Quantum energy of scalar vibrations on a three-dimensional net with coordination 5 and 7 at T = 1/4

The infinite net has sites A and B in each cell (r₁,r₂,r₃). The bonds are A–B, A–B(−1,0,0), A–B(0,−1,0), A–B(0,0,−1), A–B(−1,−1,0), B–B(1,0,0) and their translates, where a bare letter means cell 0. Each site has one displacement u, with mass 1 on A and 4 on B and a pinning energy (1/2)u². Bonds have energy ½κ(u − u′)², with κ = 1 on every bond. With ħ and Boltzmann's constant 1, bound W, the excess of the quantum over the classical mean energy per mode.

Bounds are rounded outwards (lower ones down, upper ones up), and the gaps between them come from the printed numbers.

W is the mean of g = T(y coth y − 1), y = 2√x, over the eigenvalues x = ω² of D, the matrix of force constants with each row divided by the mass of its site. As a sum of 2Tx/(x + ν²) over Matsubara frequencies ν, g(x) has derivatives of alternating sign. The absolute entries of D map the site weights (4, 1) to (29, 15/2), at most 15/2 times as much, so x ≤ 15/2, and pinning gives x ≥ 1/4.

Site A has five springs to mass 4, so Dᵢᵢ = 6 and (D²)ᵢᵢ = 6² + 5×1/4 = 149/4.
Site B has two springs to mass 4 and five springs to mass 1, so Dᵢᵢ = 2 and (D²)ᵢᵢ = 2² + 2×1/16 + 5×1/4 = 43/8.

For k = 0, 1, …, the moments mₖ = ⟨xᵏ⟩ begin 1, 4, 341/16, 127, 201251/256, 78919/16, 63745105/2048, 788223/4. The means of (15/2 − x)xᵏ begin 7/2, 139/16, 1051/32, 42589/256, 493357/512, 12017135/2048. Those of (x − 1/4)xᵏ begin 15/4, 325/16, 7787/64, 193123/256, 4849565/1024, 61219697/2048, and with both factors 125/16, 1963/64, 40487/256, 944125/1024.

A Gauss, Radau or Lobatto rule replaces the spectrum by a few weighted nodes with the same moments up to order K, fixing none, one or both ends of x's range as nodes. The others are the roots of a polynomial that is orthogonal under the weight which vanishes at those ends. The rule integrates a Hermite interpolant of g, whose remainder has one sign, so rules with a node at 1/4 give lower bounds and the others upper bounds.
K = 1: Lobatto gives (14/29) g(1/4) + (15/29) g(15/2) ≈ 0.0378 + 0.5790, so W ≥ 0.616.
   Gauss gives g(4), so W ≤ 0.751.
K = 2: Radau gives (17/62) g(1/4) + (45/62) g(65/12) ≈ 0.021 + 0.663, so W ≥ 0.684.
   Radau gives (196/281) g(139/56) + (85/281) g(15/2) ≈ 0.377 + 0.339, so W ≤ 0.716.
K = 3: Lobatto gives 0.18962 g(1/4) + 0.59465 g(1963/500) + 0.21573 g(15/2) ≈ 0.0148 + 0.4409 + 0.2415, so W ≥ 0.6972.
   Gauss, from the roots of 1360x² − 10688x + 13767, gives 0.48469 g(1.6234) + 0.515306 g(6.23538) ≈ 0.19141 + 0.51461, so W ≤ 0.7061.
K = 4: Radau, from the roots of 89440x² − 732140x + 1063803, gives 0.04675 g(1/4) + 0.456953 g(1.88885) + 0.4963 g(6.297) ≈ 0.00366 + 0.20235 + 0.49868, so W ≥ 0.70469.
   Radau, from the roots of 53904x² − 405424x + 500489, gives 0.465251 g(1.55667) + 0.478596 g(5.96456) + 0.056153 g(15/2) ≈ 0.177901 + 0.464842 + 0.062855, so W ≤ 0.70560.
K = 5: Lobatto, from the roots of 3220016x² − 25693096x + 35686701, gives 0.03488 g(1/4) + 0.456870 g(1.79094) + 0.48697 g(6.1882) + 0.021275 g(15/2) ≈ 0.00273 + 0.19440 + 0.48401 + 0.02381, so W ≥ 0.70495.
   Gauss, from the roots of 220976x³ − 2316576x² + 6636331x − 5237250, gives 0.34251 g(1.3233) + 0.17586 g(2.8290) + 0.48163 g(6.3311) ≈ 0.11537 + 0.10428 + 0.48558, so W ≤ 0.70523.

Gaps are relative to the last row's midpoint, W ≈ 0.705, and K = 9 is skipped.
K | W ≥ | W ≤ | gap/W
6 | 0.705065 | 0.705150 | 0.012%
7 | 0.705111 | 0.705135 | 0.0034%
8 | 0.7051275 | 0.7051320 | 0.00064%
10 | 0.70512891 | 0.70512923 | 4.5×10⁻⁵%
These rules and 16 exact moments took 0.08 s. The Wigner–Kirkwood series begins 4/3 − 341/180 + 4064/945 − 201251/18900 ≈ −6.909, with growing terms. At K = 8, knowing only x ≤ 15 gives W ≤ 0.7051331, and having no ceiling W ≤ 0.7051343, which multiply the gap by 1.2 and 1.5. A floor of 0 in place of 1/4 gives W ≥ 0.7051267, which multiplies it by 1.2.

The derivatives of √x and ln x alternate too, so the K = 10 rules put the zero-point energy per mode at 0.950403 ≤ ⟨ω⟩/2 ≤ 0.950439. Applied to T ln(2 sinh y), which includes the classical T ln(ω/T), they give the whole free energy per mode, 0.949295 ≤ f ≤ 0.949372.